A bound from hypervirial identities for a linear-plus-quadratic potential in three dimensions

(a) A particle in three dimensions has H = −∇² + V with V = 9r² + r/2 (ħ²/2m = 1). E₀ is its lowest energy with angular momentum ℓ = 1. Bound E₀ from below using only the relations between the moments of an eigenstate.
(b) As in (a), with ℓ = 2.
(c) As in (a), with ℓ = 3.

Bounds are rounded outwards (lower ones down, upper ones up). Gaps and percentages come from the rounded numbers as printed.

(a) Writing ψ = rYf(r), with Y a spherical harmonic, makes f a radial function in 5 dimensions, with ∇²f = f″ + 4f′/r and weight r⁴.

In an eigenstate the commutator of H with rⁿ⁺¹ d/dr averages to zero. Eliminating f′² by the equation of motion leaves E⟨rⁿ⟩ = ⟨rⁿV + rⁿ⁺¹V′/(2n + 2)⟩ − (n(n − 3)(n + 3)/(4(n + 1)))⟨rⁿ⁻²⟩. A combination of these reads E⟨w⟩ = ⟨wU⟩, and if its weight w(r) is positive then E ≥ inf U.

Here
  n = 1: E⟨r⟩ = ⟨27r³/2 + 5r²/8 + 1/r⟩
The weight w = r gives wU = 27r³/2 + 5r²/8 + 1/r, and
  r²(U − 61/8) = 27r⁴/2 + 5r³/8 − 61r²/8 + 1 = (r − 1/2)²(27r²/2 + 113r/8 + 31/64) + (169/64)(r − 15/26)² ≥ 0
so E₀ ≥ 61/8 > 7.62.

Upper bound. The mean energy of any trial state is at least E₀. The state f = e^(−a²r²/2) has ⟨rⁿ⁺²⟩/⟨rⁿ⟩ = (n + 5)/(2a²) and ⟨r⟩ = 8/(3√π·a), and kinetic energy 5a²/2. So ⟨H⟩ = 5a²/2 + 45/(2a²) + 4/(3√π·a), which has a minimum near a = 1.74, and a = 5/3 gives E₀ ≤ 125/18 + 81/10 + 4/(5√π) = 677/45 + 4/(5√π) < 15.50.

So 7.62 ≤ E₀ ≤ 15.50, a gap of 51% of the height above the bottom of the well. Numerically (uncertified) E₀ ≈ 15.433. On the same scale the lower bound misses it by 51%, and the upper by 0.43%.

(b) Writing ψ = r²Yf(r), with Y a spherical harmonic, makes f a radial function in 7 dimensions, with ∇²f = f″ + 6f′/r and weight r⁶.

Eliminating f′² by the equation of motion leaves E⟨rⁿ⟩ = ⟨rⁿV + rⁿ⁺¹V′/(2n + 2)⟩ − (n(n − 5)(n + 5)/(4(n + 1)))⟨rⁿ⁻²⟩.

Here
  n = 1: E⟨r⟩ = ⟨27r³/2 + 5r²/8 + 3/r⟩
The weight w = r gives wU = 27r³/2 + 5r²/8 + 3/r, and
  r²(U − 101/8) = 27r⁴/2 + 5r³/8 − 101r²/8 + 3 = (r − 2/3)²(27r²/2 + 149r/8 + 149/24) + 13/54 ≥ 0
so E₀ ≥ 101/8 > 12.62.

Upper bound. The state f = e^(−a²r²/2) has ⟨rⁿ⁺²⟩/⟨rⁿ⟩ = (n + 7)/(2a²) and ⟨r⟩ = 16/(5√π·a), and kinetic energy 7a²/2. So ⟨H⟩ = 7a²/2 + 63/(2a²) + 8/(5√π·a), which has a minimum near a = 1.74, and a = 5/3 gives E₀ ≤ 175/18 + 567/50 + 24/(25√π) < 21.61.

So 12.62 ≤ E₀ ≤ 21.61, a gap of 42% of the height above the bottom of the well. Numerically (uncertified) E₀ ≈ 21.520. On the same scale the lower bound misses it by 41%, and the upper by 0.42%.

(c) Writing ψ = r³Yf(r), with Y a spherical harmonic, makes f a radial function in 9 dimensions, with ∇²f = f″ + 8f′/r and weight r⁸.

Eliminating f′² by the equation of motion leaves E⟨rⁿ⟩ = ⟨rⁿV + rⁿ⁺¹V′/(2n + 2)⟩ − (n(n − 7)(n + 7)/(4(n + 1)))⟨rⁿ⁻²⟩.

Here
  n = 1: E⟨r⟩ = ⟨27r³/2 + 5r²/8 + 6/r⟩
The weight w = r gives wU = 27r³/2 + 5r²/8 + 6/r, and
  r²(U − 18) = 27r⁴/2 + 5r³/8 − 18r² + 6 = (r − 4/5)²(27r²/2 + 889r/40 + 223/25) + 6r/125 + 182/625 ≥ 0
so E₀ ≥ 18.

Upper bound. The state f = e^(−a²r²/2) has ⟨rⁿ⁺²⟩/⟨rⁿ⟩ = (n + 9)/(2a²) and ⟨r⟩ = 128/(35√π·a), and kinetic energy 9a²/2. So ⟨H⟩ = 9a²/2 + 81/(2a²) + 64/(35√π·a), which has a minimum near a = 1.74, and a = 7/4 gives E₀ ≤ 441/32 + 648/49 + 256/(245√π) < 27.596.

So 18.000 ≤ E₀ ≤ 27.596, a gap of 35% of the height above the bottom of the well. Numerically (uncertified) E₀ ≈ 27.5940. On the same scale the lower bound misses it by 35%, and the upper by 0.0072%.